Local energies of the spin-(½, 1) Ising chain with single-ion anisotropy and a field along x

Each cell n ∈ ℤ has spins aₙ and bₙ of lengths ½ and 1 (ħ = 1), and

H = Σₙ [aᶻₙbᶻₙ + bᶻₙaᶻₙ₊₁ − (bᶻₙ)² − aˣₙ − bˣₙ].

Bound the ground-state energy per cell, e, by Barta's inequality with Jastrow functions.

Bounds are rounded outwards (lower ones down, upper ones and ⟨H⟩ up), but values after ≈ are rounded to the nearest. Gaps come from the printed bounds.

No off-diagonal element in the z basis is positive. The ground state is then nonnegative, so for any ψ > 0, e is an average of the local energy Hψ/ψ per cell over configurations, and at least its minimum. For spins of length s and z component m, put ψ = φ Π √binomial(2s, s + m). A step from m to m ± 1 then contributes s ∓ m in place of a square root. A pattern lists the sites in the order a₁, b₁, a₂, … and repeats. In patterns, +, 0 and − are m = 1, 0 and −1.

For φ = 1 the local energy is −1.5 on ↑+, −3.5 on ↑−, −2.5 on ↑+↑− and −2 on ↑+↓0, and a search of all patterns finds nothing lower than −3.5.

For φ = Πₙ u^((bᶻₙ)²), lowering aᶻₙ multiplies φ by 1; lowering bᶻₙ, by u^(−2bᶻₙ + 1) (with the values before the move).

pattern | local energy | at u = 7/3
↑+ | −0.5 − u⁻¹ | −0.9286
↑0 | −0.5 − u | −2.8333
↑− | −2.5 − u⁻¹ | −2.9286
↑+↑0 | −0.5 − 0.5(u⁻¹ + u) | −1.8810
↑0↑− | −1.5 − 0.5(u⁻¹ + u) | −2.8810

Each piece of the local energy depends on at most two consecutive spins, so a configuration is a path through overlapping words, and the lowest is a cycle. The table shows a few, including the lowest from a search of them all, the pattern ↑−, so e ≥ −41/14 ≈ −2.9286.

For φ = Πₙ u^(2 (aᶻₙbᶻₙ + bᶻₙaᶻₙ₊₁)) v^((bᶻₙ)²), lowering aᶻₙ multiplies φ by u^(−2bᶻₙ₋₁ − 2bᶻₙ); lowering bᶻₙ, by u^(−2aᶻₙ − 2aᶻₙ₊₁) v^(−2bᶻₙ + 1).

pattern | local energy | at u = 7/9, v = 7/4
↑+ | −0.5u⁻⁴ − u⁻²v⁻¹ | −2.3109
↑0 | −0.5 − 0.5(u⁻²v + u²v) | −2.4757
↑− | −2 − u²v⁻¹ − 0.5u⁴ | −2.5287
↑+↑0 | −0.5(u⁻²v⁻¹ + u⁻²) − 0.25(u⁻²v + u²v) | −2.2867
↑0↑− | −1 − 0.25(u⁻²v + u²v) − 0.5(u²v⁻¹ + u²) | −2.4632

With words of three spins, the search finds no cycle below the pattern ↑−, so e ≥ −2.5287.

For φ = Πₙ u^(2 (aᶻₙbᶻₙ + bᶻₙaᶻₙ₊₁)) v^(2 aᶻₙaᶻₙ₊₁) w^((bᶻₙ)²) t^(bᶻₙbᶻₙ₊₁), lowering aᶻₙ multiplies φ by u^(−2bᶻₙ₋₁ − 2bᶻₙ) v^(−2aᶻₙ₋₁ − 2aᶻₙ₊₁); lowering bᶻₙ, by u^(−2aᶻₙ − 2aᶻₙ₊₁) w^(−2bᶻₙ + 1) t^(−bᶻₙ₋₁ − bᶻₙ₊₁).

pattern | local energy | at u = 7/9, v = 25/23, w = 23/15, t = 8/7
↑+ | −0.5u⁻⁴v⁻² − u⁻²w⁻¹t⁻² | −1.9818
↑0 | −0.5(u⁻²w + v⁻² + u²w) | −2.1543
↑− | −2 − u²w⁻¹t⁻² − 0.5u⁴v⁻² | −2.4569
↑+↑0 | −0.5(u⁻²v⁻² + u⁻²w⁻¹) − 0.25(u⁻²wt⁻² + u²wt²) | −2.0267
↑+↓− | −1 − w⁻¹t² − 0.5v² | −2.4426
↑0↑− | −1 − 0.25(u⁻²wt² + u²wt⁻²) − 0.5(u²v⁻² + u²w⁻¹) | −2.4585
↑+↓0↓+ | −2/3 − (1/6)(u⁻⁴v² + u⁻²wt² + u²wt⁻²) − (2/3)w⁻¹t⁻¹ − (1/3)u² | −2.4570

With words of five spins, the search finds no cycle below the pattern ↑0↑−, so e ≥ −2.4585.

A matrix-product state of bond dimension 16 gives e ≤ −2.393. Each row below optimizes one factor for every product of z components of its type and of even degree. Distances count places in the order above. The factors printed above were simplified, so a row of the same type can do better. A gap is the distance to −2.393 as a fraction of that bound's depth below the infinite-temperature energy of −2/3.

products | factors | e ≥ | gap | some lowest patterns | ⟨H⟩ in ψ | time
one site | 1 | −2.915 | 30% | ↓+, ↓0 | −2.060 | 0.01 s
pairs, distance ≤ 1 | 3 | −2.50001 | 6.2% | ↑+, ↓+, ↓0 | −2.344 | 0.01 s
pairs, distance ≤ 2 | 5 | −2.457 | 3.7% | ↑−, ↓+, ↑+↓− | −2.361 | 0.03 s
pairs, distance ≤ 3 | 7 | −2.450 | 3.3% | ↑−, ↓+, ↑+↑− | −2.362 | 0.03 s
pairs, distance ≤ 4 | 9 | −2.446 | 3.1% | ↑−, ↓+, ↑+↓+↓− | −2.362 | 0.1 s
pairs, distance ≤ 5 | 11 | −2.445 | 3.0% | ↑−, ↓+, ↑+↑−↑− | not computed | 0.6 s
degree ≤ 4, distance ≤ 2 | 9 | −2.432 | 2.3% | ↑−, ↓+, ↓0 | −2.369 | 0.05 s
degree ≤ 4, distance ≤ 3 | 19 | −2.418 | 1.4% | ↑+, ↑−, ↓+ | −2.377 | 0.2 s

So local energies and that state give −2.418 ≤ e ≤ −2.393. The lower bound comes from the optimized factors of the row “degree ≤ 4, distance ≤ 3”, by a separate certificate that is not printed. For comparison, locally translation-invariant density matrices on five spins give e ≥ −2.406 (0.1 s), a gap of 0.013, which is 1.9 times narrower than the 0.025 of local energies. Altogether, with those density matrices, −2.406 ≤ e ≤ −2.393.